Error bounds on the π population of C2 in 1,4-naphthoquinone

1,4-Naphthoquinone, C₁₀H₆O₂, has the SMILES O=C1C=CC(=O)c2ccccc12, whose order numbers its heavy atoms. It is held planar, with these (y, z) in Å and their images under y → −y: O1 (2.69, 1.27), C2 (1.46, 1.24), C3 (0.67, 2.49), C7 (−0.70, −0.05), C8 (−1.40, −1.26), C9 (−0.70, −2.47). Hydrogens lie on the outer bisectors, with C–H = 1.09 Å. Ĥ is the Coulomb Hamiltonian of 8 of its 12 valence π electrons (74 electrons in all are frozen) in 8 orbitals: π₃² π₄² π₅² π₆² of Hartree–Fock (RHF) in 6-31G, and the lowest 4 of the 6 virtual π combinations closest to the STO-3G space. Its rounded integrals define a finite-basis problem, not the continuum one. Energies are in mEh, with totals counted from E(RHF) = −531.686 Eh. The Fock levels are π₃ −511 (16% each on C10 and C9), π₄ −405 (36% each on C3 and C4), π₅ −367 (24% each on C10 and C9), π₆ −360 (31% each on C11 and C8), π₇ 65 (15% each on O1 and O6), π₈ 175 (25% each on C11 and C8), π₉ 204 and π₁₀ 277 (22% each on C2 and C5). Percentages are uncertified weights of orbitals on atoms and, below, of vectors in excitations i → a of the RHF determinant (only the largest are listed).

ψ is the lowest of 900 ¹A₁ states (in C₂v), and A is the π population of C2, the number of electrons in its atomic orbital, averaged over its C₂v images. Operators are projected on these states. Atomic orbitals are the valence STO-3G functions, projected on all valence π orbitals, inactive ones included, and Löwdin-orthogonalized. Enclose ⟨A⟩ in ψ from the means E, a and standard deviations σ, Δ of Ĥ, A in trial states φ: the normalized Møller–Plesset wavefunctions through a given order. A sharp floor under the second level may be used. Bounds are rounded outwards. Widths are taken from the printed bounds; other table entries, intermediate steps and diagnostics use unrounded values.

As an exception, ratios quoted in the text come from the printed numbers. Bounds on sin θ are rounded up, and the worst-case cos θ down.

The one-electron matrix of A has the rounded eigenvalues 0 (×6), 0.1377, 0.3392, and the frozen electrons add 0.7122. Filling the unrounded ones from either end with 4 pairs gives A₋ = 0.712 ≤ A ≤ A₊ = 1.666. Shell by shell, RHF gives 0.71216 (frozen electrons) + 2×0.02948 (π₃) + 2×0.00404 (π₄) + 2×0.00002 (π₆) ≈ 0.7792. The determinant's Δ² = 2×0.0802² (π₃ → π₁₀) + 2×0.0508² (π₃ → π₈) + 2×0.0297² (π₄ → π₁₀) + 2×0.0188² (π₄ → π₈) + … ≈ 0.143², and its σ² = 198² is 10% π₅ π₆ → π₈ π₉, 9.1% π₆² → π₈² and 7.6% π₄² → π₇². The second ¹A₁ level (74% π₆ → π₇), rounded down, is β = 188. A verified Cholesky factorization of Ĥ − β plus a rank-one term proves that only ψ lies below it (this step needs the whole matrix, and is not timed below).

Write ψ = φ cos θ + χ sin θ, with χ ⊥ φ. Any admixture of levels above β adds to the spread of φ's energy, so (Temple, Eckart) tan θ ≤ σ/(β − E), which for order 1 is 72.19/(188 + 43.8): at worst, sin θ = 0.298 and cos θ = 0.9545. If B ⪰ 0 has mean b in φ, Cauchy–Schwarz gives ⟨B⟩ ≥ ⟨ψ|B|φ⟩²/b ≥ (b cos θ − Δ sin θ)²/b for a positive bracket (Weinhold). Here a = 0.7827 and Δ = 0.1441. For B = A − 0.712 the bracket is 0.0707×0.9545 − 0.1441×0.298 = 0.0245, so ⟨A⟩ ≥ 0.712 + 0.0245²/0.0707 ≈ 0.720. For B = 1.666 − A the bracket is 0.8833×0.9545 − 0.1441×0.298 = 0.8002, so ⟨A⟩ ≤ 1.666 − 0.8002²/0.8833 ≈ 0.95.

The same steps for each trial state, with the milliseconds taken to find it, give:
φ | dimension | ms | E | σ | a | Δ | sin θ ≤ | lower | upper
RHF | 1 | <0.1 | 0.0 | 198 | 0.7792 | 0.143 | 0.726 | A₋ | 1.377
order 1 | 81 | 1 | −43.8 | 72.2 | 0.7827 | 0.144 | 0.298 | 0.720 | 0.941
order 2 | 611 | 3 | −49.7 | 34.3 | 0.7844 | 0.145 | 0.143 | 0.747 | 0.844
order 3 | 891 | 4 | −51.0 | 17.2 | 0.7851 | 0.146 | 0.0718 | 0.765 | 0.811
order 4 | 900 | 5 | −51.3 | 8.84 | 0.7855 | 0.146 | 0.0370 | 0.774 | 0.798
order 6 | 900 | 8 | −51.4 | 2.41 | 0.7857 | 0.146 | 0.0101 | 0.7827 | 0.7888
order 8 | 900 | 10 | −51.4 | 0.651 | 0.7858 | 0.146 | 0.00272 | 0.7849 | 0.7866

The RHF value, 0.77923, is first excluded by order 6, and order 8 proves that correlation in this space raises ⟨A⟩ by 0.0056 to 0.0074. The width at order 8 is 26% of 0.00653, the distance from RHF's 0.77923 to the uncertified true 0.78576.

Diagonalization (uncertified) gives E₀ = −51.41 and ⟨A⟩ = 0.78576, and locates the slack. For some of the trial states, the table compares the bound on sin θ that an exact E₀ would allow with the true value, and then shows what the error χ is made of and how much it changes ⟨A⟩:
φ | E − E₀ | Eckart's √((E − E₀)/(β − E₀)) | true sin θ | χ | cosine of χ and (A − a)φ | linear term, sin 2θ ⟨χ, Aφ⟩ | ⟨A⟩ − a
order 1 | 7.7 | 0.18 | 0.11 | 79% doubles | 0.043 | 0.0014 | 0.0031
order 2 | 1.7 | 0.086 | 0.055 | 72% doubles | 0.056 | 0.00091 | 0.0013
order 3 | 0.44 | 0.043 | 0.028 | 66% doubles | 0.065 | 0.00053 | 0.00065
order 4 | 0.11 | 0.022 | 0.014 | 61% doubles | 0.065 | 0.00027 | 0.00031
order 6 | 0.0081 | 0.0059 | 0.0038 | 53% doubles | 0.054 | 6.1×10⁻⁵ | 6.4×10⁻⁵

At order 2, the bound on sin θ is 2.6 times the truth: it allows for an error only 239 above E₀, while the root-mean-square excitation is 621. For order 2, (A − a)φ is 87% singles and χ mainly doubles, and taking the two as parallel overstates the linear term 18-fold.

With order 8's sin θ ≤ 0.00272, the same quantity at some other places (* averaged over equivalent places) is bounded too:
place | range | RHF | a | Δ | lower | upper
O1* | [0.78, 1.92] | 1.3179 | 1.3235 | 0.258 | 1.3221 | 1.3250
C3* | [0.14, 1.56] | 0.9571 | 0.9481 | 0.166 | 0.9471 | 0.9490
C7* | [0.24, 1.64] | 1.0245 | 1.0214 | 0.268 | 1.0199 | 1.0229
C8* | [0.07, 1.67] | 0.9512 | 0.9529 | 0.299 | 0.9512 | 0.9546
C9* | [0.02, 1.56] | 0.97 | 0.9683 | 0.283 | 0.9667 | 0.9699

This proves the order C2 < C3 < C8 < C9 < C7 < O1, whereas RHF puts C3 above C8.